Choosing moments to bound the energy of a C₂₂H₁₆ hydrocarbon with four hexagons in the Hubbard model

The molecule is C₂₂H₁₆, with the SMILES C=C(c1ccccc1)c1cccc2ccc3ccccc3c12. Its 22 carbons, numbered in that order, have one π orbital each, and the 25 bonds are 1–2–…–8, 9–10–…–22, 2–9, 3–8, 9–22, 13–22 and 16–21. The Hamiltonian is H = −t Σ hᵢⱼ + U Σ nᵢ↑nᵢ↓, where hᵢⱼ = Σσ (c†ᵢσ cⱼσ + h.c.) hops along a bond. Here t = 1 and U = 1, so energies are in units of t.

E₀ is the lowest energy of this finite lattice model with 22 π electrons. Which of eight families of constraints raise a lower bound on it most cheaply?

Bounds are rounded outwards (lower ones down, upper ones up). Unless stated otherwise, gaps and percentages come from the printed numbers.

The Hückel levels are ±2.496, ±2.204, ±1.963, ±1.666, ±1.414, ±1.288, ±1.113, ±1, ±0.845, ±0.651 and ±0.499, so 22 free electrons close a shell below a gap of 0.998, at a total of −30.28. With the interaction, the best determinant found gives E₀ ≤ −24.7769, and a matrix-product state of bond dimension 200 gives E₀ ≤ −25.1415. Their difference, 0.3646, serves as the correlation energy.

A ground state makes the matrix ⟨A†B⟩ positive semidefinite for A, B in any list of operators, and has ⟨A†(Σnᵢ − 22)⟩ = 0, so the least ⟨H⟩ under these conditions is a lower bound. The first list has 1, cᵢσ, nᵢ, nᵢ↑nᵢ↓, cᵢ↑cᵢ↓, the spins Sᵢ and their adjoints. Averaging over spin rotations, particle–hole conjugation and the symmetry (4↔8, 5↔7) leaves 893 unknown moments, and the bound is −30.2770, which up to rounding is no better than dropping the interaction. No state has the optimal moments found. They make atom 2 empty, single and double with probabilities p₀ = 0.000, p₁ = 1.000 and p₂ = 0.000, for which Cauchy–Schwarz limits √(⟨h₁₂⟩² + ⟨h₂₃⟩² + ⟨h₂₉⟩²) to √(8p₁)(√p₀ + √p₂) = 0.00, yet they have √(1.672² + 0.749² + 0.777²) = 1.99.

At atom 2 the equations of motion are
  [c₂↑, H] = −c₁↑ − c₃↑ − c₉↑ + n₂↓c₂↑,
  [n₂↓c₂↑, H] = n₂↓c₂↑ − (n₂↓c₁↑ − S⁻₂c₁↓ + c†₁↓c₂↑c₂↓) − (n₂↓c₃↑ − S⁻₂c₃↓ + c†₃↓c₂↑c₂↓) − (n₂↓c₉↑ − S⁻₂c₉↓ + c†₉↓c₂↑c₂↓).
They suggest some of these eight candidates, each taken together with adjoints, spin-rotated images and i ↔ j:
- Hubbard operators: nᵢ↓cᵢ↑ on the 22 atoms
- bond hops: c†ᵢσ cⱼσ′ on the 25 bonds
- bond pairs: cᵢσ cⱼσ′ on the 25 bonds
- spin-dressed electrons: Sᶻᵢcⱼ↑ + S⁻ᵢcⱼ↓ on the 25 bonds
- charge-dressed electrons: nᵢcⱼ↑ on the 25 bonds
- spin twists: Sᵢ×Sⱼ on the 25 bonds
- assisted hops: Σσ (nᵢ,−σ − ½)c†ᵢσ cⱼσ on the 25 bonds
- three-site density matrices: ρ ⪰ 0 on the 35 connected triples

Each round tries every candidate left. The table gives the share of the remaining gap that it closes, and in brackets the moments that it adds. Of those that close at least 2% and a third of the round's largest share, the best per added moment is kept. A row ends when its family is kept, and too large means over 3500 moments. We stop after three rounds. Figures for sets whose bounds aren't printed use unrounded values.

candidate | round 1 | round 2 | round 3
Hubbard operators | 95% (283)
bond hops | 77% (1318) | 0% (1318) | too large
bond pairs | 38% (474) | 0% (474) | 0% (442)
spin-dressed electrons | 0% (865) | 53% (1245)
charge-dressed electrons | 55% (865) | 25% (1245) | too large
spin twists | 0% (237) | 0% (237) | <0.1% (237)
assisted hops | too large | too large | too large
three-site density matrices | 62% (1148) | 8% (1064) | 4% (908)

round | added | moments | largest block | seconds for the kept set | E₀ ≥ | gap/correlation energy
1 | Hubbard operators | 1176 | 40 | 0.8 | −25.3917 | 69%
2 | spin-dressed electrons | 2421 | 84 | 6.9 | −25.2600 | 33%
3 | three-site density matrices | 3329 | 84 | 22 | −25.2552 | 31%

The spin-dressed electrons work together with the Hubbard operators: they raise the bound by under 0.001 in round 1, but by 0.1317 in round 2. Once the Hubbard operators are in, the gain from bond hops falls from 3.944 to under 0.001. Leaving one family out of the final set multiplies its gap by 5.4 (Hubbard operators), 2.0 (spin-dressed electrons) and 1.04 (three-site density matrices).

Here are some uncertified moments of the optima found, beside the symmetry-averaged trial state's. Spin correlations are left out where the energy needn't fix them yet.

moment | round 1 | round 2 | round 3 | trial state
⟨n₁↑n₁↓⟩ | 0.161 | 0.178 | 0.180 | 0.194
⟨n₂↑n₂↓⟩ | 0.200 | 0.212 | 0.212 | 0.215
⟨n₃↑n₃↓⟩ | 0.204 | 0.215 | 0.216 | 0.223
⟨n₄↑n₄↓⟩ | 0.194 | 0.206 | 0.206 | 0.216
⟨n₅↑n₅↓⟩ | 0.199 | 0.209 | 0.210 | 0.216
⟨n₆↑n₆↓⟩ | 0.196 | 0.207 | 0.207 | 0.216
⟨n₉↑n₉↓⟩ | 0.199 | 0.212 | 0.213 | 0.222
⟨h₁₂⟩ | 1.587 | 1.610 | 1.609 | 1.636
⟨h₂₃⟩ | 0.765 | 0.756 | 0.756 | 0.740
⟨h₂₉⟩ | 0.796 | 0.785 | 0.785 | 0.767
⟨h₃₄⟩ | 1.202 | 1.212 | 1.213 | 1.221
⟨h₄₅⟩ | 1.331 | 1.335 | 1.335 | 1.336
⟨h₅₆⟩ | 1.293 | 1.298 | 1.298 | 1.303
⟨h₉,₁₀⟩ | 1.244 | 1.259 | 1.260 | 1.277
⟨S₁·S₂⟩ | – | −0.326 | −0.323 | −0.325
⟨S₂·S₃⟩ | – | −0.079 | −0.069 | −0.060
⟨S₂·S₉⟩ | – | −0.085 | −0.074 | −0.065
⟨S₃·S₄⟩ | – | −0.179 | −0.174 | −0.170
⟨S₄·S₅⟩ | – | −0.215 | −0.213 | −0.207
⟨S₅·S₆⟩ | – | −0.204 | −0.202 | −0.196

With the multipliers checked in interval arithmetic, the families kept give −25.2552 ≤ E₀ ≤ −25.1415.